H₆⁵⁺ as a ladder, lowest π state: a two-sided bound from Temple's inequality, with the next level bounded by Sturmians

An electron moves around these fixed nuclei, with positions (x, y, z) in bohr:
  1: charge 1 at (2.4, 1.2, 0)
  2: charge 1 at (2.4, −1.2, 0)
  3: charge 1 at (0, 1.2, 0)
  4: charge 1 at (0, −1.2, 0)
  5: charge 1 at (−2.4, 1.2, 0)
  6: charge 1 at (−2.4, −1.2, 0)
E is the lowest level that is odd in z. In atomic units, without the constant repulsion between the nuclei, H = −∇²/2 + V, where V is the sum over the nuclei of −(charge)/(distance from the nucleus). The lowest such state is χ = z times a positive function, as it has no nodes beyond those that its symmetry forces. Since ∇²χ = 0, ∇²(χf) = χΔf, where Δf = ∇²f + 2∇χ·∇f/χ.
A variational calculation with many Gaussians gives E ≈ −1.6362 (computed). It guides the search, but the proof does not rely on it. The task is to bound E from both sides, without a basis set. Proved bounds are rounded outwards at each step, and the window comes from the printed bounds.

Let E₁ be the next level among states that are odd in z and even in x and y, as the lowest one is. On these states (H − E)(H − E₁) ≥ 0, as no level lies between. For a trial state with mean ⟨H⟩ < E₁ and variance σ² = ⟨H²⟩ − ⟨H⟩², that gives
  ⟨H⟩ − σ²/(E₁ − ⟨H⟩) ≤ E ≤ ⟨H⟩ (Temple's inequality).
E₁ may be replaced by a proved lower bound that is still above ⟨H⟩, but not by a variational estimate, which is too high. So first bound E₁ from below.

Let T = (k² − ∇²)/2. By the Birman–Schwinger principle, H has as many levels below −k²/2 as −kT⁻¹V has eigenvalues above k. For one nucleus of charge Z, that operator's eigenvalues are Z/n, and its eigenfunctions are the Sturmians of shell n, which are hydrogen-like orbitals that all have the exponent k. Keep the shells n ≤ N on each nucleus, and raise its other eigenvalues to Z/(N + 1). In the inner product ⟨f|T|g⟩, that gives
  −kT⁻¹V ≤ C + F,
where the number C is the sum of Z/(N + 1) over the nuclei, and F is the sum of Z(1/n − 1/(N + 1)) times the projection on each shell that is kept. F has finite rank, so its eigenvalues are those of a small matrix of the Sturmians' overlaps. These are polynomials times exponentials, such as (1 + kR) exp(−kR) for two 1s Sturmians a distance R apart. If C plus F's second largest eigenvalue on these states is at most k, then E₁ ≥ −k²/2. Each step tries one more shell on each group of nuclei, up to N = 3, and keeps the best if it gains enough. Here are the smallest such k, rounded up, as shells are added, where N is listed for the groups of nuclei {1, 2, 5, 6} and {3, 4}:
  N | size of the matrix | C | k | F's two largest eigenvalues | −k²/2, rounded down
  2, 2 | 2 | 2.000 | 2.16 | 0.205, 0.157 | −2.333
  3, 2 | 5 | 1.667 | 1.88 | 0.333, 0.206 | −1.768 (kept)
  2, 3 | 4 | 1.833 | 2.02 | 0.307, 0.181 | −2.041
  3, 3 | 7 | 1.500 | 1.75 | 0.454, 0.248 | −1.532 (kept)
At k = 1.75, the condition was verified in interval arithmetic, which proves E₁ ≥ −1.532.

Terms that are alike share a coefficient, and are written as sums:
  Σ is over all the nuclei
  Σ_A is over nuclei 1, 2, 5 and 6
  Σ_B is over nuclei 3 and 4
  Σ_K is over the pairs (1, 2) and (5, 6), 2.4 apart
  Σ_L is over the pairs (1, 3), (2, 4), (5, 3) and (6, 4), 2.4 apart
  Σ_M is over the pair (3, 4), 2.4 apart
  Σ_N is over the pairs (1, 4), (2, 3), (5, 4) and (6, 3), 3.4 apart
  Σ_U is over the triples (1, 3, 4), (2, 4, 3), (5, 3, 4) and (6, 4, 3)
Inside a sum, a, b and d are the electron's distances from the first, second and third nucleus. So |∇a| = 1 and Δa = 4/a, and c = ∇a·∇b is the cosine of the angle between the directions to the two nuclei. Also r² = x² + y² + z².

Now take ψ = χP, with P a combination of Slater-like functions, so that Hψ = χ(VP − ΔP/2). The variance is the mean square of Hψ/ψ − ⟨H⟩, the deviation of the local energy. The tables of regions show where that is large, but do not steer the search. Each round scans a fixed list of functions, with exponents and constants sized from the variational calculation, skipping any that are nearly combinations of those in use. Of the candidates that do not raise ⟨H⟩ too far, it keeps the one that gives the least σ². The others shown are sampled afterwards, favouring a low σ² or ⟨H⟩ but leaving out near-ties with the one kept. These rounds are only computed, and the last state is then treated rigorously.

Using the computed E, draw an exponent at random near 0.9√(−2E), and round it. Start with equal orbitals on all the nuclei, P = Σ(exp(−1.6a)).
Then ⟨H⟩ ≈ −1.424 and σ² ≈ 0.54. As ⟨H⟩ is above −1.532, this gives no lower bound yet.

Round 1. The variance comes from these regions:
  region | probability | share of σ² | mean deviation there
  within 1 of nucleus 1, 2, 5 or 6 | 11% | 57% | 1.3
  within 1 of nucleus 3 or 4 | 6% | 19% | 0.8
  in between | 80% | 23% | −0.22
  over 3 from every nucleus | 3% | 1% | −0.32
Some of the candidates have these Laplacians:
  f = Σ_M((a² − b²) exp(−3a) + (b² − a²) exp(−3b)), Δf = Σ_M((−24a + 12b²/a + 9a² − 9b² + 12bc) exp(−3a) + (12a²/b − 24b − 9a² + 12ac + 9b²) exp(−3b)).
  f = Σ_L((a − b) exp(−1.6a)), Δf = Σ_L((4/a − 4/b − 9.6 + 6.4b/a + 2.56a − 2.56b + 3.2c) exp(−1.6a)).
  f = Σ_N((a + b) exp(−0.8a − 0.8b)), Δf = Σ_N((4/a − 3.2(a + b)/a + 4/b − 3.2(a + b)/b − 3.2(1 + c) + 1.28(1 + c)(a + b)) exp(−0.8a − 0.8b)).
  f = x² exp(−3√(3 + r²)), Δf = (2 + 9r²x²/(3 + r²) + 3r²x²/((3 + r²)√(3 + r²)) − 27x²/√(3 + r²)) exp(−3√(3 + r²)).
With the coefficients that minimize σ² for each of the 90 candidates, the results include:
  function | its coefficient | ⟨H⟩ | σ²
  Σ_M((a² − b²) exp(−3a) + (b² − a²) exp(−3b)) | 0.11 | −1.4358 | 0.458
  Σ_L((a − b) exp(−1.6a)) | 0.33 | −1.5505 | 0.249
  Σ_N((a + b) exp(−0.8a − 0.8b)) | 7.1 | −1.6178 | 0.0126
  x² exp(−3√(3 + r²)) | 140 | −1.4600 | 0.399
  Σ_U((a + b + d) exp(−0.54a − 0.54b − 0.54d)) | 3.8 | −1.6293 | 0.00637
Keep Σ_U((a + b + d) exp(−0.54a − 0.54b − 0.54d)). Rounded, P = Σ(exp(−1.6a)) + 4 Σ_U((a + b + d) exp(−0.54a − 0.54b − 0.54d)).
Then ⟨H⟩ ≈ −1.629 and σ² ≈ 0.0064. Temple's correction is about 0.0064/0.097 ≈ 0.066.

Round 2. The variance comes from these regions:
  region | probability | share of σ² | mean deviation there
  within 1 of nucleus 1, 2, 5 or 6 | 1% | 8% | −0.06
  within 1 of nucleus 3 or 4 | 4% | 7% | −0.10
  in between | 85% | 66% | −0.01
  over 3 from every nucleus | 10% | 19% | 0.11
Some of the candidates have these Laplacians:
  f = Σ_B(exp(−1.6a)/(5 + a)), Δf = Σ_B((−6.4/(a(5 + a)) + 2.56/(5 + a) − 4/(a(5 + a)²) + 3.2/(5 + a)² + 2/(5 + a)³) exp(−1.6a)).
  f = Σ_M((a + b)² exp(−0.8a − 0.8b)), Δf = Σ_M((8(a + b)/a − 3.2(a + b)²/a + 8(a + b)/b − 3.2(a + b)²/b + 4(1 + c) − 6.4(1 + c)(a + b) + 1.28(1 + c)(a + b)²) exp(−0.8a − 0.8b)).
  f = Σ_N(exp(−0.8a − 0.8b)), Δf = Σ_N((−3.2/a − 3.2/b + 1.28(1 + c)) exp(−0.8a − 0.8b)).
  f = Σ_M(ab exp(−1.5a − 1.5b)), Δf = Σ_M((4a/b + 4b/a − 9a − 9b + 2c + 4.5ab − 3ac − 3bc + 4.5abc) exp(−1.5a − 1.5b)).
With the coefficients that minimize σ² for each of the 89 candidates, the results include:
  function | its coefficient | ⟨H⟩ | σ²
  Σ_B(exp(−1.6a)/(5 + a)) | 2.6 | −1.6295 | 0.00619
  Σ_M((a + b)² exp(−0.8a − 0.8b)) | −1.8 | −1.6352 | 0.00198
  Σ_N(exp(−0.8a − 0.8b)) | 25 | −1.6342 | 0.00179
  Σ_M(ab exp(−1.5a − 1.5b)) | 16 | −1.6315 | 0.00528
Keep Σ_N(exp(−0.8a − 0.8b)). Rounded, P = Σ(exp(−1.6a)) + 5 Σ_U((a + b + d) exp(−0.54a − 0.54b − 0.54d)) + 30 Σ_N(exp(−0.8a − 0.8b)).
Then ⟨H⟩ ≈ −1.634 and σ² ≈ 0.0018. Temple's correction is about 0.0018/0.10 ≈ 0.018.

Round 3. The variance comes from these regions:
  region | probability | share of σ² | mean deviation there
  within 1 of nucleus 1, 2, 5 or 6 | 2% | 5% | 0.02
  within 1 of nucleus 3 or 4 | 4% | 14% | −0.07
  in between | 86% | 62% | −0.003
  over 3 from every nucleus | 8% | 19% | 0.06
Some of the candidates have these Laplacians:
  f = Σ_M(ab exp(−0.8a − 0.8b)), Δf = Σ_M((4a/b + 4b/a − 1.6a(3 + c) − 1.6b(3 + c) + 2c + 1.28ab(1 + c)) exp(−0.8a − 0.8b)).
  f = Σ_L(ab exp(−1.5a − 1.5b)), Δf = Σ_L((4a/b + 4b/a − 9a − 9b + 2c + 4.5ab − 3ac − 3bc + 4.5abc) exp(−1.5a − 1.5b)).
  f = Σ_K((a − b) exp(−1.6a) + (b − a) exp(−1.6b)), Δf = Σ_K((4/a − 4/b − 9.6 + 6.4b/a + 2.56a − 2.56b + 3.2c) exp(−1.6a) + (−4/a + 4/b − 9.6 + 6.4a/b − 2.56a + 2.56b + 3.2c) exp(−1.6b)).
  f = Σ_M(b² exp(−1.6a) + a² exp(−1.6b)), Δf = Σ_M((10 − 6.4b²/a + 2.56b² − 6.4bc) exp(−1.6a) + (10 − 6.4a²/b + 2.56a² − 6.4ac) exp(−1.6b)).
  f = Σ_N(ab exp(−0.8a − 0.8b)), Δf = Σ_N((4a/b + 4b/a − 1.6a(3 + c) − 1.6b(3 + c) + 2c + 1.28ab(1 + c)) exp(−0.8a − 0.8b)).
  f = Σ_L(exp(−2a − 2b)), Δf = Σ_L((−8/a − 8/b + 8 + 8c) exp(−2a − 2b)).
With the coefficients that minimize σ² for each of the 88 candidates, the results include:
  function | its coefficient | ⟨H⟩ | σ²
  Σ_M(ab exp(−0.8a − 0.8b)) | −6.8 | −1.63561 | 8.44×10⁻⁴
  Σ_L(ab exp(−1.5a − 1.5b)) | 9.1 | −1.63478 | 0.00122
  Σ_K((a − b) exp(−1.6a) + (b − a) exp(−1.6b)) | 0.17 | −1.63427 | 0.00166
  Σ_M(b² exp(−1.6a) + a² exp(−1.6b)) | 0.15 | −1.63445 | 0.00162
  Σ_N(ab exp(−0.8a − 0.8b)) | −2.8 | −1.63583 | 5.27×10⁻⁴
  Σ_L(exp(−2a − 2b)) | 13 | −1.63424 | 0.00176
Keep Σ_N(ab exp(−0.8a − 0.8b)). Rounded, P = Σ(exp(−1.6a)) + 11 Σ_U((a + b + d) exp(−0.54a − 0.54b − 0.54d)) + 30 Σ_N(exp(−0.8a − 0.8b)) − 2.8 Σ_N(ab exp(−0.8a − 0.8b)).
Then ⟨H⟩ ≈ −1.6358 and σ² ≈ 5.4×10⁻⁴. Temple's correction is about 5.4×10⁻⁴/0.10 ≈ 0.0054.

Round 4. The variance comes from these regions:
  region | probability | share of σ² | mean deviation there
  within 1 of nucleus 1, 2, 5 or 6 | 2% | 13% | 0.01
  within 1 of nucleus 3 or 4 | 5% | 11% | −0.007
  in between | 87% | 71% | within ±0.0005
  over 3 from every nucleus | 6% | 5% | 0.006
Some of the candidates have these Laplacians:
  f = Σ_B(a² exp(−3a)), Δf = Σ_B((10 − 24a + 9a²) exp(−3a)).
  f = Σ_N(exp(−2a − 2b)), Δf = Σ_N((−8/a − 8/b + 8 + 8c) exp(−2a − 2b)).
With the coefficients that minimize σ² for each of the 87 candidates, the results include:
  function | its coefficient | ⟨H⟩ | σ²
  Σ_B(a² exp(−3a)) | 4.7 | −1.63599 | 3.55×10⁻⁴
  Σ_L(ab exp(−1.5a − 1.5b)) | 9.9 | −1.63605 | 2.41×10⁻⁴
  Σ_K((a − b) exp(−1.6a) + (b − a) exp(−1.6b)) | 0.17 | −1.63589 | 4.77×10⁻⁴
  Σ_K(exp(−1.6b)/(2 + a) + exp(−1.6a)/(2 + b)) | −1.2 | −1.63585 | 5.17×10⁻⁴
  Σ_N(exp(−2a − 2b)) | −97 | −1.63586 | 5.05×10⁻⁴
  x² exp(−3√(3 + r²)) | −56 | −1.63583 | 5.17×10⁻⁴
Keep Σ_L(ab exp(−1.5a − 1.5b)). Rounded, P = Σ(exp(−1.6a)) + 8.5 Σ_U((a + b + d) exp(−0.54a − 0.54b − 0.54d)) + 21 Σ_N(exp(−0.8a − 0.8b)) − 2 Σ_N(ab exp(−0.8a − 0.8b)) + 10 Σ_L(ab exp(−1.5a − 1.5b)).
Then ⟨H⟩ ≈ −1.6360 and σ² ≈ 2.4×10⁻⁴. Temple's correction is about 2.4×10⁻⁴/0.10 ≈ 0.0024.

Round 5. The variance comes from these regions:
  region | probability | share of σ² | mean deviation there
  within 1 of nucleus 1, 2, 5 or 6 | 2% | 15% | 0.020
  within 1 of nucleus 3 or 4 | 5% | 6% | −0.013
  in between | 87% | 70% | within ±0.0005
  over 3 from every nucleus | 6% | 9% | 0.006
Some of the candidates have these Laplacians:
  f = Σ_A(a² exp(−3a)), Δf = Σ_A((10 − 24a + 9a²) exp(−3a)).
  f = Σ_N((a − b)² exp(−0.8a − 0.8b)), Δf = Σ_N((8(a − b)/a − 3.2(a − b)²/a − 8(a − b)/b − 3.2(a − b)²/b + 4(1 − c) + 1.28(1 + c)(a − b)²) exp(−0.8a − 0.8b)).
  f = Σ_N(exp(−1.6a − 0.8b)), Δf = Σ_N((−6.4/a − 3.2/b + 3.2 + 2.56c) exp(−1.6a − 0.8b)).
  f = Σ_K((a − b)² exp(−0.8a − 0.8b)), Δf = Σ_K((8(a − b)/a − 3.2(a − b)²/a − 8(a − b)/b − 3.2(a − b)²/b + 4(1 − c) + 1.28(1 + c)(a − b)²) exp(−0.8a − 0.8b)).
  f = r² exp(−1.6√(3 + r²)), Δf = (10 + 2.56r⁴/(3 + r²) + 1.6r⁴/((3 + r²)√(3 + r²)) − 14.4r²/√(3 + r²)) exp(−1.6√(3 + r²)).
  f = Σ_K((a + b)² exp(−0.8a − 0.8b)), Δf = Σ_K((8(a + b)/a − 3.2(a + b)²/a + 8(a + b)/b − 3.2(a + b)²/b + 4(1 + c) − 6.4(1 + c)(a + b) + 1.28(1 + c)(a + b)²) exp(−0.8a − 0.8b)).
With the coefficients that minimize σ² for each of the 86 candidates, the results include:
  function | its coefficient | ⟨H⟩ | σ²
  Σ_A(a² exp(−3a)) | 0.38 | −1.636053 | 2.38×10⁻⁴
  Σ_N((a − b)² exp(−0.8a − 0.8b)) | 8.4 | −1.636117 | 1.45×10⁻⁴
  Σ_N(exp(−1.6a − 0.8b)) | −5.1 | −1.636099 | 2.03×10⁻⁴
  Σ_K((a − b)² exp(−0.8a − 0.8b)) | −0.47 | −1.636129 | 1.39×10⁻⁴
  r² exp(−1.6√(3 + r²)) | −1.8 | −1.636107 | 2.07×10⁻⁴
  Σ_K((a + b)² exp(−0.8a − 0.8b)) | 0.25 | −1.636134 | 1.64×10⁻⁴
Keep Σ_K((a − b)² exp(−0.8a − 0.8b)). Rounded, P = Σ(exp(−1.6a)) + 5 Σ_U((a + b + d) exp(−0.54a − 0.54b − 0.54d)) + 12 Σ_N(exp(−0.8a − 0.8b)) − 1.1 Σ_N(ab exp(−0.8a − 0.8b)) + 7 Σ_L(ab exp(−1.5a − 1.5b)) − 0.5 Σ_K((a − b)² exp(−0.8a − 0.8b)).
Then ⟨H⟩ ≈ −1.6361 and σ² ≈ 1.4×10⁻⁴. Temple's correction is about 1.4×10⁻⁴/0.10 ≈ 0.0014.
One more round still finds a gain, but only five rounds were planned, so stop here.

For the last state kept, integration with interval arithmetic on boxes, with separate bounds at the nuclei and far away, gives −1.63624 ≤ ⟨H⟩ ≤ −1.63602 and σ² ≤ 1.43×10⁻⁴. Temple's correction is at most 1.43×10⁻⁴/0.104 ≤ 0.00138, which proves −1.63762 ≤ E ≤ −1.63602, a window of 0.0016.